Ground-state energy of soft matter on a line with the flat-topped repulsion exp(−r⁸)

Identical classical particles lie on a line at mean density 1, with the pair energy v(r) = exp(−r⁸). They may coincide. Bound e₀, the infimum of the energy per particle e over all periodic configurations, with any cell and any number of particles in it.

Bounds are rounded outwards (lower ones down, upper ones up) after allowing for numerical error, which can move even a round value. Unless stated otherwise, gaps come from the printed bounds.

Poisson summation gives, for any smooth and rapidly falling radial h,
e = [ĥ(0) − h(0)]/2 + ½ Σ n (v − h)(r) + ½ Σ m ĥ(k),
where n is the mean number of partners at distance r, m ≥ 0 is the Bragg intensity at |k| > 0 (1 for each reciprocal vector of a lattice), and transforms use exp(−2πik·x). The first term is Cohn and Kumar's bound if h ≤ v and ĥ ≥ 0. Numerically v̂(0) = 1.883, and v̂ dips to −0.33 at k = 0.74, so h = v isn't allowed. The evenly spaced crystal has its first Bragg shell at 1.000, and putting that at the dip would take (1.000/0.74) = 1.4 particles per site.

The best trial crystal from a wider scan, and four of its rivals, with each pair on a site costing v(0) = 1. Both v and e use the unrounded r, and e covers all shells, with the tail bounded.
crystal | per site | first three r (n) on other sites | v(r) | e, at most
trimerized (gaps 9:9:2) | 1 | 0.3 (0.67), 1.35 (1.33), 1.65 (1.33) | 1.00, 1.62×10⁻⁵, <10⁻¹² | 0.33333
evenly spaced | 1 | 1 (2), 2 (2), 3 (2) | 0.368, <10⁻¹², <10⁻¹² | 0.368
evenly spaced | 2 | 2 (4), 4 (4), 6 (4) | <10⁻¹², <10⁻¹², <10⁻¹² | 0.501
evenly spaced | 3 | 3 (6), 6 (6), 9 (6) | <10⁻¹², <10⁻¹², <10⁻¹² | 1.001
evenly spaced | 4 | 4 (8), 8 (8), 12 (8) | <10⁻¹², <10⁻¹², <10⁻¹² | 1.51
Thick alternating slabs of two crystals do better: evenly spaced with 2 per site (volume 0.61 per particle, e ≤ 0.51478) and evenly spaced with 1 per site (volume 1.16 per particle, e ≤ 0.03769). The lever rule gives them 16/55 and 39/55 of the particles, so e₀ ≤ 0.17648.

A certificate of degree 3. With x = 0.6πr² and y = πk²/0.6, the transform takes x, x², x³ times e⁻ˣ to 0.5 − y, 0.75 − 3y + y², 1.875 − 11.25y + 7.5y² − y³ times 0.6^(−1/2) e⁻ʸ. So
h = (0.997 + 0.0749x + 0.0545x² − 0.0708x³) e⁻ˣ has
ĥ = 0.6^(−1/2) (0.942575 + 0.5581y − 0.4765y² + 0.0708y³) e⁻ʸ.
Interval arithmetic proves h ≤ v and ĥ ≥ 0. It's nearly tight at r = 0 (v = 1.000, h = 0.9970), r = 1.19 (v = 0.01793, h = 0.01654) and k = 0.85 (ĥ = 0.0020). With ĥ(0) = 1.2169 it gives e₀ ≥ 0.109.

Higher degrees, verified in the same way, with the best of five widths. Gaps are relative to the upper bound. The shells (uncertified) are the first with a weight over 0.001 in the relaxed optimum, the cheapest n, m ≥ 0 that obey Poisson's formula to that degree. No configuration need have them.
degree | x/πr² | r (n) | k (m) | lower bound | gap | seconds (for that width)
3 | 0.6 | 0 (0.19), 1.194 (2.42) | 0.846 (2.05) | 0.1138 | 36% | 0.05
7 | 0.6 | 0 (0.2), 1.195 (2.39), 2.391 (2.39) | 0.837 (2), 1.674 (2.02) | 0.1161 | 34% | 0.06
Degrees 15, 27 and 41 gave no better verified bound. So 0.1161 ≤ e₀ ≤ 0.17648.

The gap, from unrounded values, shell by shell in the best trial state (within a slab, m is multiplied by its density):
crystal, per site | shell | n or m | share of gap
evenly spaced, 2 | r = 0 | 1 | under 0.1%
evenly spaced, 2 | r = 1.22 | 4 | 1.9%
evenly spaced, 2 | k = 0.82 | 3.28 | 0.3%
evenly spaced, 2 | k = 1.639 | 3.28 | under 0.1%
evenly spaced, 1 | r = 1.16 | 2 | 6.9%
evenly spaced, 1 | r = 2.32 | 2 | 0.1%
evenly spaced, 1 | k = 0.862 | 1.72 | 0.7%
evenly spaced, 1 | k = 1.724 | 1.72 | under 0.1%
The density difference between the slabs, which is intensity near k = 0, supplies 90.1%. Farther shells supply under 0.1%.

The last h also proves e₀ ≥ 0.6161ρ − 0.5 at every density ρ. If no two particles are closer than r₀, h ≤ v is only needed beyond it, and degree 41 gives e ≥ 0.1372 for r₀ = 0.2, e ≥ 0.1534 for r₀ = 0.3 and e ≥ 0.18436 for r₀ = 0.5. So no configuration that keeps all particles 0.5 apart can reach e₀.

The relaxed optimum ignores that particles are indivisible. Its shells, unrounded, give the count X in a random interval of length 1.2 the variance 0.005, but an integer with that mean has at least 0.16. Averaging (X − 1)(X − 2) ≥ 0 gives Yamada's condition Σ n γ(r) ≥ 0.4, where γ is the overlap of two such windows, which ends at r = 1.2. So h + λγ ≤ v adds 0.2λ to the bound. With λ ≈ 0.83 and a new h of degree 7, 0.16672 ≤ e₀ ≤ 0.17648, which closes 84% of the gap. The first shells move to r (n) = 0 (0.33), 1.333 (2.67), 2.663 (2.67).